Sums of squares for a spin-½ chain of period two with YXY, YYX, ZX and X terms

Each cell n ∈ ℤ has two spins ½, with Pauli matrices (Xₙ, Yₙ, Zₙ) and (X′ₙ, Y′ₙ, Z′ₙ), and

H = Σₙ [Y′ₙXₙ₊₁Y′ₙ₊₁ + 0.5 Y′ₙYₙ₊₁X′ₙ₊₁ − 0.75 Z′ₙXₙ₊₁ − 1.5 X′ₙ].

Bound the ground-state energy per cell, e, by writing H as a constant plus squares.

Bounds are rounded outwards (lower ones down, upper ones up). Gaps come from the printed numbers.

Term by term, e ≥ −3.75. Anticommuting terms do better, with a term shared among its translates where that helps: (Y′₁X₂Y′₂ − 0.75Z′₁X₂ − 1.5X′₁)² = 3.8125 and (0.25Y′₁Y₂X′₂ + 0.25Y′₂Y₃X′₃)² = 0.125, so e ≥ −√3.8125 − √0.125 ≥ −2.307.

A square A†A has a nonnegative mean, and a Pauli string's lies in [−1, 1]. Write ≃ for equality once summed over translates.
A = 5Z₂Z′₂ − 6X′₁Z₂X′₂ + 10Y′₁Y₂X′₂ + 7iZ′₁Y₂X′₂ has A†A = 210 − 140X′₁ − 120Z′₁X₂ + 100Y′₁X₂Y′₂.
B = 12 − 10X′₁ − 3Z₁Z′₁ + Z₂Z′₂ + 5Y′₁X₂Y′₂ + 5Y′₁Y₂X′₂ − 2iZ′₁Y₂X′₂ has B†B = 308 − 220X′₁ − 72Z₁Z′₁ + 74Z₂Z′₂ + 130Y′₁X₂Y′₂ + 170Y′₁Y₂X′₂ − 6Z₁Z′₁Z₂Z′₂ ≃ 308 − 220X′₁ + 2Z₁Z′₁ + 130Y′₁X₂Y′₂ + 170Y′₁Y₂X′₂ − 6Z₁Z′₁Z₂Z′₂.
The summand of H is then ≃ 0.00625 A†A + 0.00284 B†B − 2.18722 − 0.0002 X′₁ − 0.00568 Z₁Z′₁ + 0.0058 Y′₁X₂Y′₂ + 0.0172 Y′₁Y₂X′₂ + 0.01704 Z₁Z′₁Z₂Z′₂, so e ≥ −2.23314, after subtracting the sizes of the leftover strings.

A better choice:
C = 11 − 8X′₁ − 3Z₁Z′₁ − 3Z′₁X₂ + 4Y′₁X₂Y′₂ + 2Y′₁Y₂X′₂ has C†C = 223 − 176X′₁ − 66Z₁Z′₁ − 66Z′₁X₂ + 16Z₂Z′₂ + 18Z₁X₂ − 12X′₁Z₂X′₂ + 88Y′₁X₂Y′₂ + 44Y′₁Y₂X′₂ ≃ 223 − 176X′₁ − 50Z₁Z′₁ − 66Z′₁X₂ + 18Z₁X₂ − 12X′₁Z₂X′₂ + 88Y′₁X₂Y′₂ + 44Y′₁Y₂X′₂.
D = 5Z₂ − 9iY′₁X₂ + 10Z′₁X₂ − 6iX′₁Y′₂ + 3Y′₁X₂Y′₂ + Y′₁Y₂X′₂ has D†D = 252 − 180X′₁ + 90Y′₁Y₂ − 36Z′₁X₂ − 18Z₂X′₂ + 6Z₂Z′₂ + 20X′₁Z₂X′₂ + 120Y′₁X₂Y′₂ ≃ 252 − 180X′₁ − 18Z₁X′₁ + 6Z₁Z′₁ + 90Y′₁Y₂ − 36Z′₁X₂ + 20X′₁Z₂X′₂ + 120Y′₁X₂Y′₂.
E = 3 + 3iY′₁X₂ − 6Z′₁X₂ − 3Z₂Z′₂ + Y′₁X₂Y′₂ − 3Y′₁Y₂X′₂ has E†E = 73 − 36X′₁ − 36Z′₁X₂ − 18Z₂X′₂ − 24Z₂Z′₂ + 36X′₁Z₂X′₂ + 24Y′₁X₂Y′₂ − 24Y′₁Y₂X′₂ + 18Y′₁Y₂Z′₂ ≃ 73 − 36X′₁ − 18Z₁X′₁ − 24Z₁Z′₁ − 36Z′₁X₂ + 36X′₁Z₂X′₂ + 24Y′₁X₂Y′₂ − 24Y′₁Y₂X′₂ + 18Y′₁Y₂Z′₂.
F = 11 − 6X′₂ + 2iY′₁X₂ + 3Z₂Z′₂ − 6Z′₂X₃ + 5Y′₁X₂Y′₂ + 4Y′₁Y₂X′₂ has F†F = 247 − 132X′₂ − 48Y′₁Y₂ + 16Z₂X′₂ + 106Z₂Z′₂ − 132Z′₂X₃ − 36Z₂X₃ + 134Y′₁X₂Y′₂ + 118Y′₁Y₂X′₂ − 12Y′₁Y₂Z′₂ ≃ 247 − 132X′₁ + 16Z₁X′₁ + 106Z₁Z′₁ − 48Y′₁Y₂ − 132Z′₁X₂ − 36Z₁X₂ + 134Y′₁X₂Y′₂ + 118Y′₁Y₂X′₂ − 12Y′₁Y₂Z′₂.
The summand of H is then ≃ 0.00506 C†C + 0.00134 D†D + 0.0009 E†E + 0.00253 F†F − 2.15667 − 0.00188 X′₁ − 0.00016 Z₁X′₁ − 0.00162 Z₁Z′₁ + 0.00084 Y′₁Y₂ − 0.00144 Z′₁X₂ + 0.00152 X′₁Z₂X′₂ + 0.0333 Y′₁X₂Y′₂ + 0.00042 Y′₁Y₂X′₂ + 0.01416 Y′₁Y₂Z′₂, so e ≥ −2.21201, after subtracting the sizes of the leftover strings.

Matrix-product states of bond dimension χ give e ≤ −2.0516 (χ = 2), −2.0541 (χ = 4) and −2.0542 (χ = 8 to 32). From its unrounded means, the best has ⟨C†C⟩ = 8.7, ⟨D†D⟩ = 14, ⟨E†E⟩ = 10 and ⟨F†F⟩ = 18. With their weights these contribute 0.044 + 0.019 + 0.009 + 0.046 = 0.118 to its excess of about 0.158 over −2.21201, and the leftover strings the rest. The best product state found has −1.7400, which puts the correlation energy at about 0.3142. Gaps to −2.0542 below are fractions of that.

A semidefinite program finds the best squares built from all strings, of limited length, in a window of sites (ordered 1, 1′, 2, …), with leftover terms of H bounded by their size:

most factors | most sites spanned | window | strings | e ≥ | gap | time
1 | 1 | 4 | 13 | −3.178 | 358% | 0.02 s
1 | 1 | 12 | 37 | −3.178 | 358% | 0.03 s
2 | 2 | 4 | 40 | −2.194 | 44% | 0.04 s
2 | 2 | 10 | 112 | −2.103 | 16% | 0.6 s
2 | 3 | 6 | 100 | −2.074 | 6.3% | 0.3 s
3 | 3 | 4 | 112 | −2.162 | 34% | 0.2 s
3 | 3 | 6 | 208 | −2.0579 | 1.2% | 3 s
2 | 3 | 10 | 184 | −2.068 | 4.4% | 5 s

So −2.0579 ≤ e ≤ −2.0542. The lower bound comes from the row (3, 3, 6), by a separate certificate that is not printed. The row (2, 3, 6) falls from −2.074 to −2.096 when the squares may not use Y′ₙ anywhere, −2.086 without Y′ₙXₙ₊₁, −2.085 without Z′ₙ, −2.083 without Z′ₙXₙ₊₁, −2.079 without Y′ₙYₙ₊₁, −2.079 without X′ₙXₙ₊₁, −2.078 without Y′ₙZₙ₊₁ and −2.078 without X′ₙ. Other strings, which it uses no more than these, were not tested.

uncertified mean | best row's optimum | trial state
Y′ₙXₙ₊₁Y′ₙ₊₁ | −0.324 | −0.308
Y′ₙYₙ₊₁X′ₙ₊₁ | −0.483 | −0.487
Z′ₙXₙ₊₁ | 0.498 | 0.502
X′ₙ | 0.746 | 0.751
ZₙX′ₙ | −0.549 | −0.582
ZₙZ′ₙ | 0.256 | 0.243
Y′ₙYₙ₊₁ | −0.492 | −0.511
ZₙXₙ₊₁ | 0.223 | 0.185
X′ₙZₙ₊₁X′ₙ₊₁ | −0.669 | −0.695